Entropy of a five-state model with exclusions on the square lattice

Each site of the infinite square lattice is in one of the states a, b, c, d, e. Nearest neighbours must form one of the pairs aa, ab, bc, bd, cc, de, ee, in either order. All allowed configurations have weight 1. Bound κ = lim Z^(1/N), where Z sums these weights on a rectangle of N sites with free boundaries. The entropy per site is ln κ.

Bounds are rounded outwards (lower ones down, upper ones up), and the gaps between them come from the printed numbers.

Let λₙ and μₙ be the growth factors of Z per row on an open strip and on a cylinder, with rows of n sites. Building Z column by column instead uses a matrix S that is symmetric, because the weights are mirror symmetric. Rayleigh's principle for S, with half of a strip as trial vector, gives κ^(n−m) ≥ λₙ/λₘ for odd m < n, and tr Sⁿ gives κⁿ ≤ μₙ for even n (Calkin–Wilf).

Each growth factor is the top eigenvalue of a transfer matrix T. Rows equivalent under spatial symmetry or exchanging a with c form one class. Entry (i, j) sums the weights of all rows of class j that can follow one of class i. Rows that are forbidden, or that nothing can follow, are left out.

Strip of 1, on a, b, d, e: T = [1 1 0 0; 2 0 1 0; 0 1 0 1; 0 0 1 1] has the characteristic factor x⁴ − 2x³ − 3x² + 5x + 1, so λ₁ ≈ 2.2631.
Strip of 2, on aa, ab, bd, de, ee: T = [1 2 0 0 0; 1 2 1 0 0; 0 2 1 1 0; 0 0 1 1 1; 0 0 0 2 1] has the characteristic factor x³ − 6x² + 8x + 2, so λ₂ ≈ 3.6751. Closing it changes nothing, so μ₂ = λ₂.
Strip of 3, on aaa, aab, aba, abc, abd, bab, bdb, bde, dbd, ded, dee, ede, eee: T = [1 2 1 0 0 1 0 0 0 0 0 0 0; 1 1 1 1 1 0 0 0 0 0 0 0 0; 1 2 0 0 0 2 1 0 0 0 0 0 0; 0 2 0 0 0 2 1 0 0 0 0 0 0; 0 1 0 0 0 2 1 1 0 0 0 0 0; 1 0 2 2 4 0 0 0 1 0 0 0 0; 0 0 2 2 4 0 0 0 1 1 0 0 0; 0 0 0 0 2 0 0 0 1 1 1 0 0; 0 0 0 0 0 2 1 2 0 0 0 1 0; 0 0 0 0 0 0 1 2 0 0 0 1 1; 0 0 0 0 0 0 0 1 0 0 1 1 1; 0 0 0 0 0 0 0 0 1 1 2 0 1; 0 0 0 0 0 0 0 0 0 1 2 1 1] maps (24, 22, 33, 29, 29, 47, 46, 18, 30, 16, 7, 11, 8) to (148, 137, 208, 184, 180, 294, 286, 111, 187, 101, 44, 68, 49), so 49/8 ≤ λ₃ ≤ 184/29. Numerically, λ₃ ≈ 6.2440.
Cylinder of 3, on aaa, aab, dee, eee: T = [1 3 0 0; 1 2 0 0; 0 0 2 1; 0 0 3 1] has the characteristic factor x² − 3x − 1, so μ₃ = (3 + √13)/2 ≈ 3.3028.
Cylinder of 4, on aaaa, aaab, abab, abcb, abdb, bdbd, bded, dede, deee, eeee: T = [1 4 2 0 0 0 0 0 0 0; 1 3 1 1 1 0 0 0 0 0; 1 2 2 2 4 1 0 0 0 0; 0 2 2 2 4 1 0 0 0 0; 0 1 2 2 4 1 1 0 0 0; 0 0 2 2 4 1 2 1 0 0; 0 0 0 0 2 1 2 1 1 0; 0 0 0 0 0 1 2 1 2 1; 0 0 0 0 0 0 1 1 3 1; 0 0 0 0 0 0 0 2 4 1], so μ₄ ≈ 10.054.

Each eigenvalue lies between a Rayleigh quotient and the largest ratio (Tv)ᵢ/vᵢ of a positive vector (Collatz–Wielandt), and what follows uses those enclosures unrounded, or the exact values. The table takes the best m, and gives the least gap so far in ln κ over the entropy, Δ ≈ 0.571 per site. The time at n = 5 includes finding μ₅.
n | m | κ ≥ | κ ≤ | gap/Δ | time
2 | 1 | 1.6239 | 1.9171 | 29% | <0.01 s
3 | 1 | 1.6610 | – | 25% | <0.01 s
4 | 3 | 1.7365 | 1.7807 | 4.4% | 0.03 s
5 | 3 | 1.7455 | – | 3.5% | 0.06 s
6 | 5 | 1.7630 | 1.7710 | 0.79% | 0.3 s
7 | 5 | 1.7648 | – | 0.61% | 0.5 s
8 | 7 | 1.7684 | 1.7701 | 0.17% | 12 s

Parity matters here: μ₃^(1/3) = 1.489 is below κ. The trial vector may also weight the states a, b, c, d, e along each side of the strip: (1, 30, 1, 1, 4) lifts √(λ₃/λ₁) from 1.6610 to 1.7496, and (1, 30, 1, 1, 4) lifts √(λ₅/λ₃) from 1.7455 to 1.7686.

Altogether 1.7686 ≤ κ ≤ 1.7701, so 0.57018 ≤ ln κ ≤ 0.57104. With activities exp(∓0.1) for state b, μ₈ gives κ ≤ 1.6886 and κ ≤ 1.8563. By convexity, with κ ≥ 1.7686, its share ρ of the sites obeys 0.462 ≤ ρ ≤ 0.484.